Searching for the best lower bound from a fixed number of operators: 4 electrons in 4 orbitals of dimethyl sulfone with its C1–S and S–C3 bonds stretched to 3.10 Å

Dimethyl sulfone (C₂H₆O₂S, SMILES CS(C)(=O)=O, with its heavy atoms numbered from the left), with its C1–S and S–C3 bonds stretched from 1.81 to 3.10 Å. We keep 4 electrons in 4 localized RHF/6-31G orbitals, and freeze the other 46. Filled in the mean field: 1 = sp(S), 2 = σ(C1–S–C3). Empty: 3 = σ*(C1–S), 4 = σ*(S–C3).

Let a_p and b_p remove an up and a down electron from orbital p, and E_pq = a_p†a_q + b_p†b_q. Then H = Σ h_pq E_pq + ½ Σ (pq|rs) (E_pq E_rs − δ_qr E_ps) is defined by these rounded integrals, with h_pq = h_qp and (pq|rs) = (qp|rs) = (rs|pq). Any others are set to zero. That can drop small repulsion integrals, apart from their mean field, which we add to h. With that and the rounding, this H is only a model of the active space. Energies are in millihartree.
h11 = −1870, h22 = −1173, h33 = −1015, h44 = −992, h13 = 83, h14 = −97, h23 = 121, h24 = 103, h34 = −53
(11|11) = 573, (11|22) = 297, (11|33) = 305, (11|44) = 286, (22|22) = 284, (22|33) = 275, (22|44) = 279, (33|33) = 353, (33|44) = 228, (44|44) = 354
(12|12) = 43, (13|13) = 34, (14|14) = 32, (23|23) = 92, (24|24) = 102, (34|34) = 55
(11|13) = −55, (11|14) = 64, (11|23) = −73, (11|24) = −62, (11|34) = 56, (22|13) = −2, (22|14) = 2, (22|34) = −15, (33|12) = 32, (33|13) = −10, (33|14) = 4, (33|23) = 47, (33|24) = −72, (33|34) = −2, (44|12) = −32, (44|13) = 3, (44|14) = 4, (44|23) = −51, (44|24) = 70
(12|13) = −25, (12|14) = −21, (12|23) = 25, (12|24) = −29, (12|34) = −5, (13|14) = 6, (13|23) = 20, (13|24) = 10, (13|34) = −16, (14|23) = −16, (14|24) = −20, (14|34) = 20, (23|24) = −33, (23|34) = −49, (24|34) = −24

E₀ is the lowest energy of this finite-basis H for 4 electrons with total spin 0. ⟨H⟩ is linear in the moments γ_pq = ⟨E_pq⟩ and Γ(pq|rs) = ⟨E_pq E_rs⟩ − δ_qr γ_ps, the spin-free one- and two-electron reduced density matrices (RDMs). As H is real, we can take the state to be real, with γ_pq = γ_qp and Γ(pq|rs) = Γ(rs|pq) = Γ(qp|sr). Minimizing ⟨H⟩ over all values of the moments that meet a chosen set of necessary conditions is a semidefinite program, and gives a lower bound (the variational 2-RDM method, or bootstrap).

Our operators are the excitations E_pq, the triplet excitations M_pq = √6 b_p†a_q, the singlet pairs S_pq = b_q a_p + b_p a_q, the triplet pairs T_pq = √6 a_q a_p, the hole pairs S† and T†, and c_p = √2 a_p and c†. The square roots only clear fractions. Averaging a state over all directions of its spin leaves γ and Γ unchanged, so we always do so, for trial states too. Then γ and Γ determine the averages of our operators' products. Normal ordering gives
⟨E_pq†E_rs⟩ = δ_pr γ_qs + Γ(qp|rs)
⟨M_pq†M_rs⟩ = 3δ_pr γ_qs − Γ(qp|rs) − 2Γ(qs|rp)
⟨S_pq†S_rs⟩ = Γ(pr|qs) + Γ(ps|qr)

The N-representability conditions that we impose are:
- Sum rules, two for the number of electrons and one for the total spin: Σ γ_pp = 4, Σ_r Γ(pq|rr) = 3γ_pq and Σ_r Γ(pr|rq) = 0.
- Box bounds: 0 ≤ γ_pp ≤ 2, 0 ≤ Γ(pp|qq) ≤ 4, and any other γ is within ±1 and Γ within ±2.
- ⟨A†A⟩ ≥ 0 for each single operator A above.
- The square O†O has ⟨O†O⟩ ≥ 0 for every real combination O of the operators in a chosen basis, so that their moment matrix ⟨A†B⟩ is positive semidefinite. It has a block for each type of operator, and the constant 1 counts as type E. Complete blocks give the P (S, T), Q (S†, T†) and G (E, M) conditions.

This H is small enough to diagonalize, so we do that first. To make a trial state, we take the main kets of the exact lowest state, and optimize and round their amplitudes. This trial state, which we don't normalize, gives an upper bound. In its kets, pq creates the singlet pair a_p†b_q† + a_q†b_p†, and pp creates a_p†b_p†.
ψ = 200|11 22⟩ − 50|11 44⟩ − 40|11 33⟩ + 36|11 34⟩ + 14|11 23⟩ + 12|11 24⟩ + 8|12 33⟩ − 8|12 44⟩ + 5|14 23⟩ − 5|22 33⟩ − 4|22 44⟩ − 3|13 24⟩ − 3|22 34⟩ + 3|33 44⟩
Its energy is U ≈ −4190.239, and its correlation energy, counted from its first ket, is 63. The orbitals hold 1.99, 1.70, 0.14 and 0.18 electrons, each rounded separately. By the gap we mean U minus the lower bound, and by a gain or loss a rise or fall of the lower bound. We also solve with complete blocks beforehand, and use that bound and E₀ to judge our progress and decide when to stop.

We start with the operators that act on a single orbital:
Complete blocks: c, c†
Block E: 1, E11, E22, E33, E44
Block M: M11, M22, M33, M44
Block S: S11, S22, S33, S44
Block S†: S11†, S22†, S33†, S44†
The bound is then −9286.

We may add 12 operators, and want the smallest gap. We first choose them greedily. At each step we look for single operators or small groups that would rule out the current minimizer, and shortlist them, mainly by cheap estimates that use ψ. We try each candidate by solving again, and keep the one that raises the bound most per operator. Those that we show or work through are picked afterwards: the winner, and a sample that favours large gains and violations. Choices are made before rounding, and ties or very near ties are broken arbitrarily. Gains, losses and computed bounds follow from the rounded gaps, so a very small gain or loss shows as zero. Moments, matrix entries, weights and other diagnostics are each rounded from unrounded values, so they can disagree in the last digits, or show as zero when small. Numbers are computed in floating point unless they are called proved. Proved bounds are rounded outwards, and the windows between them come from the printed numbers, as do percentages. By the minimizer we mean the optimal moments, taken near their analytic centre if they aren't unique.

The dual solution is a certificate: it writes ⟨H⟩ as the bound plus nonnegative terms, such as weighted squares. A term's slack is its value in ψ, so the slacks add up to the gap and show where the bound, or ψ, falls short. In a tight certificate, an operator's square can therefore have a large weight only if the operator nearly annihilates ψ. A certificate's split into squares isn't unique, so squares that we quote in different places can come from different splits.

Step 1. The gap is 5096. We try 43 candidates.
Slack in each block or other part of the certificate, leaving out any that rounds to zero: box bounds 5053, single operators 3, M 20, S 4, S† 6, c† 10.
The off-diagonal moments that lower the minimizer's energy most, relative to ψ, are Γ(24|33) = 2 (0.02 in ψ; coefficient −144 in ⟨H⟩, counting every term with this moment), Γ(24|44) = −2 (−0.03 in ψ; coefficient 140 in ⟨H⟩), Γ(11|23) = 2 (0.22 in ψ; coefficient −146 in ⟨H⟩) and Γ(11|14) = −2 (0.01 in ψ; coefficient 128 in ⟨H⟩).
As a check, we then solve for each operator not yet in block E, with these gains: E12 → 251; E13 → 420; E14 → 384; E21 → 240; E23 → 841; E24 → 918; E31 → 344; E32 → 662; E34 → 278; E41 → 309; E42 → 737; E43 → 281.
And for each not yet in block M: M12 → 240; M13 → 412; M14 → 419; M21 → 239; M23 → 777; M24 → 1051; M31 → 353; M32 → 599; M34 → 240; M41 → 347; M42 → 843; M43 → 240.
And for each not yet in block S: S12 → 155; S13 → 488; S14 → 443; S23 → 912; S24 → 1077; S34 → 157.
And for each not yet in block S†: S12† → 151; S13† → 567; S14† → 553; S23† → 654; S24† → 867; S34† → 152.
The best of these is also the best of our candidates. We keep S24, which takes a singlet pair from σ(C1–S–C3) and σ*(S–C3). The new certificate has S24 in the square of S24 + 0.58 S44 + 0.32 S22 − 0.19 S33 + …, with weight 131, and its cross terms with S24 supply all of the coefficient −98 of Γ(23|43) in ⟨H⟩.

In tables, O combines the new operators, and perhaps some already in the basis, so that its square has a negative average at the minimizer.

Step 2. The gap is 4019. We try 41 candidates, and show 9.
The minimizer has Γ(14|32) = 2 (−0.01 in ψ; coefficient −32 in ⟨H⟩), Γ(14|33) = 2 (0.01 in ψ; coefficient 8 in ⟨H⟩), Γ(23|33) = −2 (−0.02 in ψ; coefficient 94 in ⟨H⟩), γ33 = 0.10, γ44 = 0.46, Γ(14|41) = −0.43, Γ(23|32) = 0 and Γ(33|33) = 0.10. For O = E14 − E23 − E33,
⟨O†O⟩ = [γ44 + Γ(14|41)] + [γ33 + Γ(23|32)] + [γ33 + Γ(33|33)] − 2Γ(14|32) − 2Γ(14|33) + 2Γ(23|33) = 0.03 + 0.10 + 0.20 − 4.00 − 4.00 − 4.00 = −11.67, against 0.3 in ψ.
Adding E14 and E23 would constrain Γ(23|33), Γ(11|14), Γ(11|23), Γ(22|23) and 4 more, whose box-bound terms have slack 289 + 241 + 116 + 111 + 242 = 999. They gain 1256, and separately they gain 372 and 819.
Other candidates:
add | O | ⟨O†O⟩ | in ψ | gain
E21 | E33 + 0.9 E21 | −3.0 | 0.40 | 211
E43 | E33 − E43 | −3.7 | 0.52 | 277
M13 | M11 + M13 | −12 | <0.1 | 414
M23 | M11 + M23 | −12 | 0.4 | 753
M32 | M32 + 0.9 M11 − 0.9 M33 | −17 | 4.5 | 634
S23 | S23 − 0.7 S24 − 0.7 S44 | −11 | 0.1 | 1123
S14† | S11† + S14† | −8.3 | 0.02 | 551
S23† | S11† − S23† | −7.5 | 0.18 | 733
We keep S23, which takes a singlet pair from σ(C1–S–C3) and σ*(C1–S). Since S23 takes an electron from the nearly empty σ*(C1–S), it nearly annihilates ψ, and its square averages to only 0.028 there. The new certificate has S23 in the square of S23 + 0.44 S33 + 0.27 S22 − 0.17 S24 + …, with weight 140, and its cross terms with S23 supply −48 of the coefficient −66 of Γ(23|42) in ⟨H⟩.

Step 3. The gap is 2896. We try 39 candidates, and show 11.
Slack by part: box bounds 2647, single operators 15, M 1, S 105, S† 1, c 42, c† 85.
Terms with most slack, taking at most one from each block: 120(2 + Γ(11|14)) has 241; 100(2 + Γ(12|33)) has 196; 90(2 − Γ(11|13)) has 181.
(a) The minimizer has Γ(11|13) = 2 (−0.01 in ψ; coefficient −110 in ⟨H⟩), γ11 = 1.98, γ13 = −0.18, γ33 = 0.17, Γ(11|11) = 1.98, Γ(11|33) = 0.29 and Γ(13|31) = −0.14. For O = M11 + M13,
⟨O†O⟩ = [3γ11 − 3Γ(11|11)] + [3γ33 − 2Γ(11|33) − Γ(13|31)] + 2[3γ13 − 3Γ(11|13)] = 0.00 + 0.07 − 13.08 = −13.01, against less than 0.1 in ψ.
Adding M13 would constrain Γ(11|13), Γ(13|44), Γ(13|22) and Γ(12|23), whose box-bound terms have slack 181 + 132 + 111 + 20 = 444. It gains 408.
(b) The minimizer has Γ(14|34) = −2 (0.00 in ψ; coefficient 40 in ⟨H⟩), Γ(13|32) = −2 (0.00 in ψ; coefficient 40 in ⟨H⟩), Γ(12|33) = −2 (−0.03 in ψ; coefficient 64 in ⟨H⟩), Γ(22|33) = 0.07, Γ(23|32) = 0.07, Γ(24|34) = −0.07 and Γ(44|44) = 0.08. For O = S13 + 0.7 S23 + 0.7 S44,
⟨O†O⟩ = [Γ(11|33) + Γ(13|31)] + 0.49[Γ(22|33) + Γ(23|32)] + 0.98Γ(44|44) + 1.4[Γ(12|33) + Γ(13|32)] + 2.8Γ(14|34) + 1.96Γ(24|34) = 0.15 + 0.07 + 0.08 − 5.60 − 5.60 − 0.14 = −11.04, against 0.2 in ψ.
Adding S13 would constrain Γ(12|33), Γ(11|13), Γ(12|32), Γ(14|34) and 3 more, whose box-bound terms have slack 196 + 181 + 100 + 80 + 93 = 650. It gains 697.
(c) The minimizer has γ22 = 1.46, Γ(11|22) = 2.92, Γ(12|21) = −1.46 and Γ(33|33) = 0.10. For O = M12 − M33,
⟨O†O⟩ = [3γ22 − 2Γ(11|22) − Γ(12|21)] + [3γ33 − 3Γ(33|33)] + 2[Γ(12|33) + 2Γ(13|32)] = 0.00 + 0.21 − 12.00 = −11.79, against 0.1 in ψ.
Adding M12 would constrain Γ(12|33), Γ(14|42), Γ(12|44) and Γ(13|32), whose box-bound terms have slack 196 + 151 + 56 + 9 = 412. It gains 229.
Gains from other candidates: E13 → 418; M14 → 409; M24 → 212; M43 → 117; S12 → 388; S34 → 464; S13† → 570; S14† → 548.
We keep S13, which takes a singlet pair from sp(S) and σ*(C1–S).

Step 4. The gap is 2199. We try 39 candidates, and show 11.
(a) The minimizer has Γ(11|14) = −2 (0.01 in ψ; coefficient 128 in ⟨H⟩), γ11 = 1.82, γ14 = 0.28, γ44 = 0.53, Γ(11|11) = 1.81, Γ(11|44) = 0.69 and Γ(14|41) = −0.35. For O = M11 − M14,
⟨O†O⟩ = [3γ11 − 3Γ(11|11)] + [3γ44 − 2Γ(11|44) − Γ(14|41)] − 2[3γ14 − 3Γ(11|14)] = 0.03 + 0.56 − 13.68 = −13.09, against less than 0.1 in ψ.
Adding M14 would constrain Γ(11|14), Γ(14|22), Γ(14|33) and Γ(12|24), whose box-bound terms have slack 241 + 72 + 64 + 52 = 429. It gains 400.
(b) The minimizer has Γ(13|43) = 2 (0.00 in ψ; coefficient −32 in ⟨H⟩), Γ(12|42) = 2 (0.00 in ψ; coefficient −58 in ⟨H⟩), Γ(22|22) = 0.88, Γ(23|23) = −0.60 and Γ(33|33) = 0.43. For O = S14 − 0.8 S33 − 0.7 S22,
⟨O†O⟩ = [Γ(11|44) + Γ(14|41)] + 1.28Γ(33|33) + 0.98Γ(22|22) − 3.2Γ(13|43) − 2.8Γ(12|42) + 2.24Γ(23|23) = 0.34 + 0.55 + 0.86 − 6.40 − 5.60 − 1.34 = −11.59, against 1.2 in ψ.
Adding S14 would constrain Γ(11|14), Γ(11|34), Γ(12|44), Γ(12|42) and 5 more, whose box-bound terms have slack 241 + 164 + 149 + 116 + 244 = 914. It gains 659.
(c) The minimizer has Γ(12|44) = 2 (0.03 in ψ; coefficient −64 in ⟨H⟩), γ22 = 1.20, Γ(12|21) = −1.04 and Γ(44|44) = 0.23. For O = E12 − 0.9 E44,
⟨O†O⟩ = [γ22 + Γ(12|21)] + 0.81[γ44 + Γ(44|44)] − 1.8Γ(12|44) = 0.16 + 0.62 − 3.60 = −2.82, against 0.19 in ψ.
Adding E12 would constrain Γ(12|44), whose box-bound term has slack 149. It gains 174.
Gains from other candidates: E13 → 114; E42 → 55; M24 → 227; M31 → 61; M41 → 304; S12 → 354; S14† → 560; S34† → 188.
We keep S14, which takes a singlet pair from sp(S) and σ*(S–C3). The operator S14 + 1.1 S13 takes an electron from the combination of orbitals φ4 + 1.1φ3 (where φ_p is orbital p), which holds only 0.03 electrons. So its square averages to only 0.040 in ψ, against 0.17 for S14 alone. The new certificate has S14 in the square of S14 + 0.38 S11 + 0.31 S13 − 0.14 S22 + …, with weight 100, and its cross terms with S14 supply all of the coefficient −58 of Γ(12|42) in ⟨H⟩.

Step 5. The gap is 1540. We try 37 candidates, and show 7.
Off the diagonal, the energy is lowered most by Γ(24|33) = 2 (0.02 in ψ; coefficient −144 in ⟨H⟩), Γ(11|23) = 2 (0.22 in ψ; coefficient −146 in ⟨H⟩), Γ(23|34) = 2 (0.02 in ψ; coefficient −98 in ⟨H⟩) and Γ(11|34) = −1.85 (−0.26 in ψ; coefficient 112 in ⟨H⟩).
The minimizer has Γ(12|23) = −2 (0.01 in ψ; coefficient 50 in ⟨H⟩), γ22 = 1.12 (1.70 in ψ), γ11 = 1.75, Γ(11|33) = 0.74, Γ(13|22) = −0.40, Γ(13|31) = −0.18 and Γ(22|22) = 0.81. For O = M22 − 0.7 M31,
⟨O†O⟩ = [3γ22 − 3Γ(22|22)] + 0.49[3γ11 − 2Γ(11|33) − Γ(13|31)] + 1.4[2Γ(12|23) + Γ(13|22)] = 0.93 + 1.94 − 6.16 = −3.29, against 2.8 in ψ.
Adding M31 would constrain Γ(12|23) and Γ(13|44), whose box-bound terms have slack 20 + 20 = 40. It gains 57.
Other candidates:
add | O | ⟨O†O⟩ | in ψ | gain
M13, M14, M41 | M22 − 0.9 M13 + 0.7 M14 + 0.7 M41 | −33 | 2.8 | 457
M24 | M24 + M33 | −11 | 0.6 | 199
M42 | M33 + 0.9 M42 | −9.0 | 4.2 | 186
S12 | S12 − 0.8 S24 + 0.8 S33 | −12 | 1.6 | 242
S34 | S23 − S34 | −8.0 | 0.05 | 402
T23, T24 | T23 − T24 | −7.6 | 0.04 | 118
We keep S34, which takes a singlet pair from σ*(C1–S) and σ*(S–C3). To see why S34 and S22 go together, note that S34|11 34⟩ = S22|11 22⟩. These kets have amplitudes 36 and 200 in ψ, so they cancel in S34 − 0.18 S22. Its square averages to 0.0012 in ψ, against 0.11 for S34 alone. The new certificate has S34 in the square of S34 − 0.27 S33 − 0.26 S23 − 0.15 S22 + …, with weight 107, and its cross terms with S34 supply all of the coefficient −66 of Γ(23|24) in ⟨H⟩.

Steps 6 to 11, showing only what we keep:
step | gap | add | O | ⟨O†O⟩ | in ψ | gain
6 | 1138 | S12 | S12 + 0.8 S33 − 0.8 S44 | −11 | 1.3 | 407
7 | 731 | E23, E43 | E23 − E43 − 0.6 E11 | −6.8 | 1.1 | 261
8 | 470 | E13 | E13 − 0.9 E23 | −3.3 | 0.13 | 177
9 | 292.7 | E42 | E13 + 0.7 E42 | −1.8 | 0.71 | 82.5
10 | 210.2 | E12 | E12 + 0.9 E43 | −2.8 | 0.13 | 76.2
11 | 134.0 | E24 | E13 + 0.9 E24 | −3.3 | 0.18 | 67.8

With 12 operators added, the bound is −4256.4 and the gap is 66.2.

Later choices can make earlier ones redundant, so we next try swaps. We take out each of the added operators in turn, try up to 20 likely others in its place, and list the best of them. For up to seven rounds we make the best swap, unless it gains very little. After the first round, a table may show only the best swap and a random sample of the others.

Swap 1. The gap is 66.2.
Terms with most slack: the square of S24 − 0.46 S12 + 0.45 S34 + 0.28 S14 + … with weight 56 has 32; the square of E13 + 0.93 E44 + 0.82 E22 − 1.82 + … with weight 86 has 10.
take out | gap without it | put in | gap then
E12 | 146.3 | E14 | 70.9
E13 | 289.3 | E31 | 128.8
E23 | 100.5 | E14 | 70.2
E24 | 134.0 | E21 | 71.3
E42 | 170.1 | E41 | 68.0
E43 | 123.0 | E14 | 39.4
S12 | 402 | E41 | 139.4
S13 | 324 | E14 | 40.6
S14 | 448 | S14† | 124.8
S23 | 281.8 | E21 | 165.0
S24 | 546 | S24† | 292.3
S34 | 314 | E41 | 156.6
Without E43, the minimizer has Γ(14|32) = 2 (−0.01 in ψ; coefficient −32 in ⟨H⟩), γ33 = 0.37, γ44 = 0.36, Γ(14|41) = −0.36 and Γ(23|32) = 0.11. For O = E14 − 0.9 E23,
⟨O†O⟩ = [γ44 + Γ(14|41)] + 0.81[γ33 + Γ(23|32)] − 1.8Γ(14|32) = 0.00 + 0.39 − 3.60 = −3.21, against 0.15 in ψ.
We swap E43 for E14.

Swap 2. The gap is 39.4.
take out | gap without it | put in | gap then
E14 | 123.0 | E43 | 66.2
E24 | 115.7 | E34 | 52.9
E42 | 134.0 | E32 | 37.2
S14 | 219.4 | E34 | 44.1
S24 | 395 | S24† | 145.7
S34 | 274.0 | E41 | 183.2
Without E42, the minimizer has Γ(14|23) = 2 (0.11 in ψ; coefficient −32 in ⟨H⟩), γ22 = 1.65, γ44 = 0.21, Γ(14|41) = −0.17 and Γ(23|32) = 0.06. For O = E14 − 0.7 E32,
⟨O†O⟩ = [γ44 + Γ(14|41)] + 0.49[γ22 + Γ(23|32)] − 1.4Γ(14|23) = 0.04 + 0.84 − 2.80 = −1.92, against 0.69 in ψ.
We swap E42 for E32.

Swap 3. The gap is 37.2.
Slack by part: E 13.1, S 22.8, S† 1.3.
Off the diagonal, the energy is lowered most by Γ(11|24) = 0.38 (0.19 in ψ; coefficient −124 in ⟨H⟩), Γ(12|13) = 0.36 (0.00 in ψ; coefficient −50 in ⟨H⟩) and Γ(12|14) = 0.30 (0.00 in ψ; coefficient −42 in ⟨H⟩).
take out | gap without it | put in | gap then
E12 | 73.8 | E21 | 48.4
E13 | 133.5 | E34 | 64.7
E14 | 249.4 | E41 | 78.3
E23 | 98.5 | E43 | 50.9
E24 | 129.0 | E34 | 67.1
E32 | 134.0 | E42 | 39.4
S12 | 167.6 | E42 | 41.5
S13 | 225.6 | E43 | 37.6
S14 | 215.7 | E34 | 41.3
S23 | 402 | E43 | 177.8
S24 | 511 | S24† | 188.3
S34 | 251.9 | E43 | 166.5
These swaps would gain very little, if anything, so we stop.

A greedy search favours the blocks that it has already opened. So for each block that lacks more than 4 operators at the start, we also try filling it first, and using the others only once it stops gaining. In both stages we undo any last steps that gain little per operator. These are the operators picked, with the gap after each:
Block E first: E24 → 4178; E23 → 3254; E13 → 2710; E12, E34 and E41 → 1042; E32 → 668; E42 → 332; E14 → 205.1; E21 → 78.9; E43 → 29.95; E31 → 26.01.
Block M first: M24 → 4045; M23 → 3410; M14 → 2764; M13 → 1889; M21, M34 and M42 → 799; M12 → 487; M43 → 279.3; M31 → 200.1; M41 → 160.1; M32 → 144.2.
Block S first: we end with the same operators as the greedy search.
Block S† first: S24† → 4229; S23† → 3424; S13† → 2604; S14† → 1756; S12† → 1462; S34† → 823; M13, M23 and M43 → 445; M24 → 319; M12 → 256.9; S24 → 184.4.
Block T first: we find no operator or small group in it that is worth adding.
Block T† first: we find no operator or small group in it that is worth adding.
We also try a beam search, with a tighter shortlist. It extends each basis by only its most promising candidates, and keeps the best four such bases of each size, counting those with equal gaps as one. It picks these, with the gap after each: S24 → 4019; S23 → 2896; S13 → 2199; S14 → 1540; S34 → 1138; S12 → 731; E43 → 613; E14, E21 and E23 → 186.3; E32 → 99.2; E13 → 50.9.

We can also work downwards, by completing blocks and then repeatedly dropping the new operators that the certificate needs least, until few enough are left:
blocks completed | new operators | gap with them all | left after pruning | gap
all | 48 | 0.879 | E12, E13, E14, E23, E24, E31, E32, E41, E42, E43, S24, S34 | 51.2

The best choice that we kept is E12, E13, E14, E21, E23, E24, E31, E32, E34, E41, E42 and E43, with a gap of 26.01 against the greedy 66.2. It has 6 operators in common with the greedy choice.

Completing every block, which gives all of P, Q and G, would leave a gap of 0.879. Adding the T1 and T2 conditions as well, ⟨O†O + OO†⟩ ≥ 0 for every cubic O, would leave 0.262.

The sum-of-squares certificate for the conditions that we chose, rounded to rational numbers and verified in exact arithmetic, proves E₀ ≥ −4216.25. These are some of its main squares:
weight | operator | slack
143 | E13 + 0.4 E44 + 0.37 E22 − 0.74 + … | 1.7
139 | E14 − 0.47 E22 − 0.46 E33 + 0.94 + … | 1.7
119 | E12 − 0.21 E24 + 0.18 E23 + 0.18 E33 + … | 0.7
97 | E24 + 0.81 E44 + 0.38 E42 − 0.8 + … | 8.1
88 | E23 + 0.76 E33 + 0.51 E22 − 1.19 + … | 8.6
7.2 | S33 + 0.87 S44 + 0.57 S22 + 0.05 S11 | 0.6
Since E13 puts an electron into the nearly full sp(S), it nearly annihilates ψ, and its square averages to only 0.010 there.

With the trial state, we have proved −4216.25 ≤ E₀ ≤ −4190.23, a window of 26.02, or 41% of ψ's correlation energy. Our earlier diagonalization gave E₀ ≈ −4190.50, so the lower bound is off by 25.75 and the upper by 0.27.